Bazley's matrices for the lowest Dᵒ state of two particles of masses 4/3 and 1 around a charge 6

In the continuum, with a fixed nucleus, in units of 1/6 bohr and 36 hartree,
H = 3p₁²/8 + p₂²/2 − 1/r₁ − 1/r₂ + 1/(6r₁₂).
Bound E, the bottom of the spectrum with L = 2 and odd parity.

Final and intermediate bounds are rounded outwards (lower ones down, upper ones up), with their coefficients rounded in the safe direction. Gaps come from the printed bounds.

1. No repulsion. The lowest Dᵒ levels Eₖ are −2/9 (2p3d), −43/216 (3d2p), −19/96 (2p4d) and −14/75 (2p5d), with the continuum at −1/6, so E ≥ −0.22223. The radial functions, before normalizing, are
2p of particle 1: r·e^(−2r/3); 3d of particle 1: r²e^(−4r/9); 3d of particle 2: r²e^(−r/3); 2p of particle 2: r·e^(−r/2); 4d of particle 2: (12r² − r³)e^(−r/4).

2. The matrix B of r₁₂. With x < y the two radii, r₁₂'s Legendre series contains (x²/(3y) + y)P₀, (x³/(5y²) − x)P₁, (x⁴/(7y³) − x²/(3y))P₂ and (x⁵/(9y⁴) − x³/(5y²))P₃. Call the radial integrals Dₖ. For example, particle 1's 2p cloud, spherically averaged, lies at a mean distance r + 45/(8r) − (45/(8r) + 15/4 + r + r²/9)e^(−4r/3) from a point at radius r.
B₁₁ = D₀ − D₂/5 ≈ 11.2156, with D₀ ≈ 11.1201, D₂ ≈ −0.4773
B₁₂ = D₁/5 − 3D₃/35 ≈ −0.357355, with D₁ ≈ −1.843256, D₃ ≈ −0.131788
B₂₂ = D₀ − D₂/5 ≈ 9.43922, with D₀ ≈ 9.289213, D₂ ≈ −0.750014
B₁₃ = D₀ − D₂/5 ≈ −3.21729, with D₀ ≈ −3.23267, D₂ ≈ −0.07692
B₂₃ = D₁/5 − 3D₃/35 ≈ −0.159935, with D₁ ≈ −0.828354, D₃ ≈ −0.066915
B₃₃ = D₀ − D₂/5 ≈ 21.4078, with D₀ ≈ 21.34903, D₂ ≈ −0.29367

3. Projecting the repulsion. On any span of these states, 1/(6r₁₂) ≥ B⁻¹/6 by Cauchy–Schwarz, while states outside it keep at least the next bare level. With 2p3d alone, B₁₁ ≤ 11.216 gives E ≥ min(−2/9 + 1/(6·11.216), −43/216) ≥ −0.20737.
For more states, let M = 6B + diag(1/(Eₖ − e)). By Sylvester's law of inertia, the projected operator has as many levels below e as there are Eₖ < e, less the number of M's negative pivots. Each M below comes from the rounded B, and its pivots have the same signs with the exact B.
With 3d2p added, at e = −0.20736, above one bare level, M ≈ [0.0089, −2.144130; −2.144130, 177.32189] has pivots 0.0089, −339. So E ≥ −0.20736.
With 2p4d added, at e = −0.20701, above one bare level, M ≈ [1.5570, −2.144130, −19.30374; −2.144130, 182.64456, −0.959610; −19.30374, −0.959610, 238.4175] has pivots 1.56, 180, −5.13. So E ≥ −0.20701.
Likewise, at e = −0.18948, above three bare levels, M ≈ [36.7520, −2.144130, −19.30374; −2.144130, −47.59569, −0.959610; −19.30374, −0.959610, 9.9166] has pivots 36.8, −47.7, −0.13, so the second Dᵒ level is at least −0.18948.

4. A trial state. Couple the orbitals r·e^(−7r) (p) and r²e^(−3r) (d), which have ⟨p²⟩ = 49 and 9, and ⟨1/r⟩ = 7/2 and 1.
The first has the potential 1/r − (1/r + 21/2 + 49r + 343r²/3)e^(−14r), which over the second's radial density 388.8r⁶e^(−6r) gives F⁰ ≈ 1 − 0.000729 − 0.002296 − 0.003751 − 0.003501 = 0.989723. Slater's other integral is F² = 0.204529185, and 1/r₁₂ gives F⁰ − F²/5 ≈ 0.948817.
Multiplying the exponents by t gives ⟨H⟩ ≤ 22.875t² − 4.341863t, whose minimum at t ≈ 0.09490 proves E ≤ −0.20603.

Result: −0.20701 ≤ E ≤ −0.20603. Relative to the trial energy's rise above step 1, 0.0162, the gaps are 8.3% (one state), 8.2% (two states) and 6.0% (three states). Removing the outer particle within this sector takes between 1.417 and 1.453 hartrees.

Second case. With a fixed nucleus, in units of 1/10 bohr and 100 hartree,
H = 3p₁²/8 + p₂²/2 − 1/r₁ − 1/r₂ + 1/(10r₁₂).

1. No repulsion. The lowest Dᵒ levels Eₖ are −2/9 (2p3d), −43/216 (3d2p), −19/96 (2p4d) and −14/75 (2p5d), with the continuum at −1/6, so E ≥ −0.222223. The radial functions, before normalizing, are
2p of particle 1: r·e^(−2r/3); 3d of particle 1: r²e^(−4r/9); 3d of particle 2: r²e^(−r/3); 2p of particle 2: r·e^(−r/2); 4d of particle 2: (12r² − r³)e^(−r/4).

2. The matrix B of r₁₂. As in the last case.

3. Projecting the repulsion. On any span of these states, 1/(10r₁₂) ≥ B⁻¹/10 by Cauchy–Schwarz, while states outside it keep at least the next bare level. With 2p3d alone, B₁₁ ≤ 11.216 gives E ≥ min(−2/9 + 1/(10·11.216), −43/216) ≥ −0.213307.
For more states, let M = 10B + diag(1/(Eₖ − e)).
With 3d2p added, at e = −0.213301, above one bare level, M ≈ [0.0637, −3.573550; −3.573550, 164.68145] has pivots 0.064, −35.8. So E ≥ −0.213301.
With 2p4d added, at e = −0.212996, above one bare level, M ≈ [3.7693, −3.573550, −32.17290; −3.573550, 166.22134, −1.599350; −32.17290, −1.599350, 280.3939] has pivots 3.77, 163, −0.55. So E ≥ −0.212996.
Likewise, at e = −0.192941, above three bare levels, M ≈ [78.0044, −3.573550, −32.17290; −3.573550, −68.65817, −1.599350; −32.17290, −1.599350, 13.0999] has pivots 78.0, −68.8, −0.033, so the second Dᵒ level is at least −0.192941.

4. A trial state. Couple the orbitals r·e^(−11r) (p) and r²e^(−5r) (d), which have ⟨p²⟩ = 121 and 25, and ⟨1/r⟩ = 11/2 and 5/3.
The first has the potential 1/r − (1/r + 33/2 + 121r + 1331r²/3)e^(−22r), which over the second's radial density (125000r⁶/9)e^(−10r) gives F⁰ ≈ 5/3 − 0.001552 − 0.004802 − 0.007703 − 0.007061 ≈ 1.64555. Slater's other integral is F² ≈ 0.36893, and 1/r₁₂ gives F⁰ − F²/5 ≈ 1.57176.
Multiplying the exponents by t gives ⟨H⟩ ≤ 57.875t² − 7.009490t, whose minimum at t ≈ 0.06056 proves E ≤ −0.212237.

Result: −0.212996 ≤ E ≤ −0.212237. Relative to the trial energy's rise above step 1, 0.009986, the gaps are 10.7% (one state), 10.7% (two states) and 7.6% (three states). Removing the outer particle within this sector takes between 4.557 and 4.633 hartrees.

Third case. With a fixed nucleus, in units of 1/20 bohr and 400 hartree,
H = 3p₁²/8 + p₂²/2 − 1/r₁ − 1/r₂ + 1/(20r₁₂).

1. No repulsion. As in the last case.

2. The matrix B of r₁₂. As in the last case.

3. Projecting the repulsion. On any span of these states, 1/(20r₁₂) ≥ B⁻¹/20 by Cauchy–Schwarz, while states outside it keep at least the next bare level. With 2p3d alone, B₁₁ ≤ 11.216 gives E ≥ min(−2/9 + 1/(20·11.216), −43/216) ≥ −0.217765.
For more states, let M = 20B + diag(1/(Eₖ − e)).
With 3d2p added, at e = −0.217761, above one bare level, M ≈ [0.1582, −7.147100; −7.147100, 242.29775] has pivots 0.16, −80.6. So E ≥ −0.217761.
With 2p4d added, at e = −0.217581, above one bare level, M ≈ [8.8515, −7.147100, −64.34580; −7.147100, 242.81823, −3.198700; −64.34580, −3.198700, 479.0095] has pivots 8.85, 237, −1.58. So E ≥ −0.217581.
Likewise, at e = −0.195457, above three bare levels, M ≈ [186.9501, −7.147100, −64.34580; −7.147100, −87.68215, −3.198700; −64.34580, −3.198700, 21.5968] has pivots 187, −88.0, −0.19, so the second Dᵒ level is at least −0.195457.

4. A trial state. Couple the orbitals r·e^(−2r) (p) and r²e^(−r) (d), which have ⟨p²⟩ = 4 and 1, and ⟨1/r⟩ = 1 and 1/3.
The first has the potential 1/r − (1/r + 3 + 4r + 8r²/3)e^(−4r), which over the second's radial density (8r⁶/45)e^(−2r) gives F⁰ ≈ 1/3 − 0.0004572 − 0.0013717 − 0.0021338 − 0.0018967 ≈ 0.327474. Slater's other integral is F² = 4912/59049, and 1/r₁₂ gives F⁰ − F²/5 ≈ 0.310837.
Multiplying the exponents by t gives ⟨H⟩ ≤ 2t² − 1.317791t, whose minimum at t ≈ 0.3294 proves E ≤ −0.217071.

Result: −0.217581 ≤ E ≤ −0.217071. Relative to the trial energy's rise above step 1, 0.005152, the gaps are 13.5% (one state), 13.4% (two states) and 9.9% (three states). Removing the outer particle within this sector takes between 20.16 and 20.37 hartrees.